Infinite repulsion and resonating singlets on a trigonal bipyramid

N electrons, at most one to a site, have the one-particle Hamiltonian T for each spin. Enclose the lowest eigenvalue E₀ for
  (a) T = (−c₁†c₂ − 2c₁†c₃ − 2c₁†c₄ − c₁†c₅ − c₂†c₃ − c₂†c₄ − 2c₃†c₄ − c₃†c₅ − c₄†c₅ + h.c.) − 2c₁†c₁ − 2c₃†c₃ − 2c₄†c₄; N = 4
  (b) T = (−2c₁†c₂ − 2c₁†c₃ − 4c₁†c₄ − c₁†c₅ − 2c₂†c₃ − 4c₂†c₄ − 4c₃†c₄ − c₃†c₅ − 2c₄†c₅ + h.c.) − 2c₁†c₁ − 6c₂†c₂ − c₃†c₃ − 13c₄†c₄; N = 4
  (c) T = (−c₁†c₂ − 3c₁†c₃ − 3c₁†c₄ + c₁†c₅ − c₂†c₃ − 2c₂†c₄ − 4c₃†c₄ + 2c₃†c₅ + c₄†c₅ + h.c.) − 2c₁†c₁ − 9c₃†c₃ − 9c₄†c₄; N = 4
  (d) T = (−c₁†c₂ − 3c₁†c₃ − 2c₁†c₄ − c₁†c₅ − 2c₂†c₃ − c₂†c₄ − 3c₃†c₄ − c₃†c₅ − c₄†c₅ + h.c.) − 2c₁†c₁ − 8c₃†c₃ − 2c₄†c₄; N = 4

Bounds are rounded outwards (lower ones down, upper ones up). Percentages come from the rounded numbers as printed.

(a) Let P remove double occupancy, so that the Hamiltonian is H = PTP, summed over spins. For b = Σ vᵢcᵢ, the positive operator bPb†, summed over spins, acts as 2Σ vᵢ²(1 − nᵢ) minus the cross terms of b†b (Brandt and Giesekus). With b = c₁ + c₂ + c₃ + c₄, c₁ + c₃ + c₄ + c₅, the vᵢ² add to (2, 1, 2, 2, 1), and
  H = Σ bPb† − 16 + 2n₁ + 2n₂ + 2n₃ + 2n₄ + 2n₅.
Filling the four sites with the smallest coefficients gives E₀ ≥ −16 + 8 = −8.

Apply every b† of both spins to the vacuum, and then P. Each Pb† annihilates the result, since Pb†P = Pb† and b†² = 0. Up to a common factor, each b†↑b†↓ places one singlet (i,j) = (c†ᵢ↑c†ⱼ↓ + c†ⱼ↑c†ᵢ↓)/√2 with amplitude vᵢvⱼ. Two coverings of the same sites form loops together, and overlap by (−½)^(N/2 − loops). Each row collects the coverings with the same empty sites:
empty sites | state | squared norm
1 | (2,3)(4,5) + (2,4)(3,5) | 1 + 1 − 1 = 1
2 | (1,3)(4,5) + (1,4)(3,5) + (1,5)(3,4) | 1 + 1 + 1 − 1 − 1 − 1 = 0
3 | (1,2)(4,5) + (1,5)(2,4) | 1 + 1 − 1 = 1
4 | (1,2)(3,5) + (1,5)(2,3) | 1 + 1 − 1 = 1
5 | (1,2)(3,4) + (1,4)(2,3) + (1,3)(2,4) | 1 + 1 + 1 − 1 − 1 − 1 = 0
This state is not zero, the squares vanish on it, and it leaves only the costliest sites empty. The bounds meet, so E₀ = −8.

(b) With b = c₁ + 2c₂ + c₃ + 2c₄, c₁ + c₃ + 2c₄ + c₅, the vᵢ² add to (2, 4, 2, 8, 1), and
  H = Σ bPb† − 34 + 2n₁ + 2n₂ + 3n₃ + 3n₄ + 2n₅.
Filling the four sites with the smallest coefficients gives E₀ ≥ −34 + 9 = −25.

The projected product has the parts
empty sites | state | squared norm
1 | 4(2,3)(4,5) + 4(2,4)(3,5) | 16 + 16 − 16 = 16
2 | 2(1,3)(4,5) + 2(1,4)(3,5) + 2(1,5)(3,4) | 4 + 4 + 4 − 4 − 4 − 4 = 0
3 | 4(1,2)(4,5) + 4(1,5)(2,4) | 16 + 16 − 16 = 16
4 | 2(1,2)(3,5) + 2(1,5)(2,3) | 4 + 4 − 4 = 4
5 | 4(1,2)(3,4) + 4(1,4)(2,3) + 4(1,3)(2,4) | 16 + 16 + 16 − 16 − 16 − 16 = 0
The squares vanish on this state. Its energy is the rest of H with every nᵢ = 1, less the empty sites' coefficients averaged by these norms: ⟨H⟩ = −22 − (16·2 + 20·3)/36 = −221/9 ≤ −24.5555.

Hence −25 ≤ E₀ ≤ −24.5555, a gap of 17% of the trial energy's depth below the best single configuration (at −22). Numerically (uncertified) E₀ ≈ −24.6168, so the lower bound has 86% of the slack.

(c) With b = c₁ + c₂ + c₃ + 2c₄, c₁ + 2c₃ + c₄ − c₅, the vᵢ² add to (2, 1, 5, 5, 1), and
  H = Σ bPb† − 28 + 2n₁ + 2n₂ + n₃ + n₄ + 2n₅.
Filling the four sites with the smallest coefficients gives E₀ ≥ −28 + 6 = −22.

The projected product has the parts
empty sites | state | squared norm
1 | −(2,3)(4,5) − 4(2,4)(3,5) | 1 + 16 − 4 = 13
2 | −(1,3)(4,5) − 4(1,4)(3,5) − 2(1,5)(3,4) | 1 + 16 + 4 − 4 − 2 − 8 = 7
3 | −(1,2)(4,5) − 2(1,5)(2,4) | 1 + 4 − 2 = 3
4 | −2(1,2)(3,5) − (1,5)(2,3) | 4 + 1 − 2 = 3
5 | 2(1,2)(3,4) + (1,4)(2,3) + 4(1,3)(2,4) | 4 + 1 + 16 − 2 − 8 − 4 = 7
So ⟨H⟩ = −20 − (27·2 + 6)/33 = −240/11 ≤ −21.8181.

Hence −22 ≤ E₀ ≤ −21.8181, a gap of 10% of the trial energy's depth below the best single configuration (at −20). Numerically E₀ ≈ −21.8490, so the lower bound has 83% of the slack.

(d) With b = c₁ + c₂ + 2c₃ + c₄, c₁ + c₃ + c₄ + c₅, the vᵢ² add to (2, 1, 5, 2, 1), and
  H = Σ bPb† − 22 + 2n₁ + 2n₂ + 2n₃ + 2n₄ + 2n₅.
Filling the four sites with the smallest coefficients gives E₀ ≥ −22 + 8 = −14.

The projected product has the parts
empty sites | state | squared norm
1 | 2(2,3)(4,5) + (2,4)(3,5) | 4 + 1 − 2 = 3
2 | 2(1,3)(4,5) + (1,4)(3,5) + 2(1,5)(3,4) | 4 + 1 + 4 − 2 − 4 − 2 = 1
3 | (1,2)(4,5) + (1,5)(2,4) | 1 + 1 − 1 = 1
4 | (1,2)(3,5) + 2(1,5)(2,3) | 1 + 4 − 2 = 3
5 | (1,2)(3,4) + 2(1,4)(2,3) + (1,3)(2,4) | 1 + 4 + 1 − 2 − 1 − 2 = 1
This state is not zero, the squares vanish on it, and it leaves only the costliest sites empty. The bounds meet, so E₀ = −14.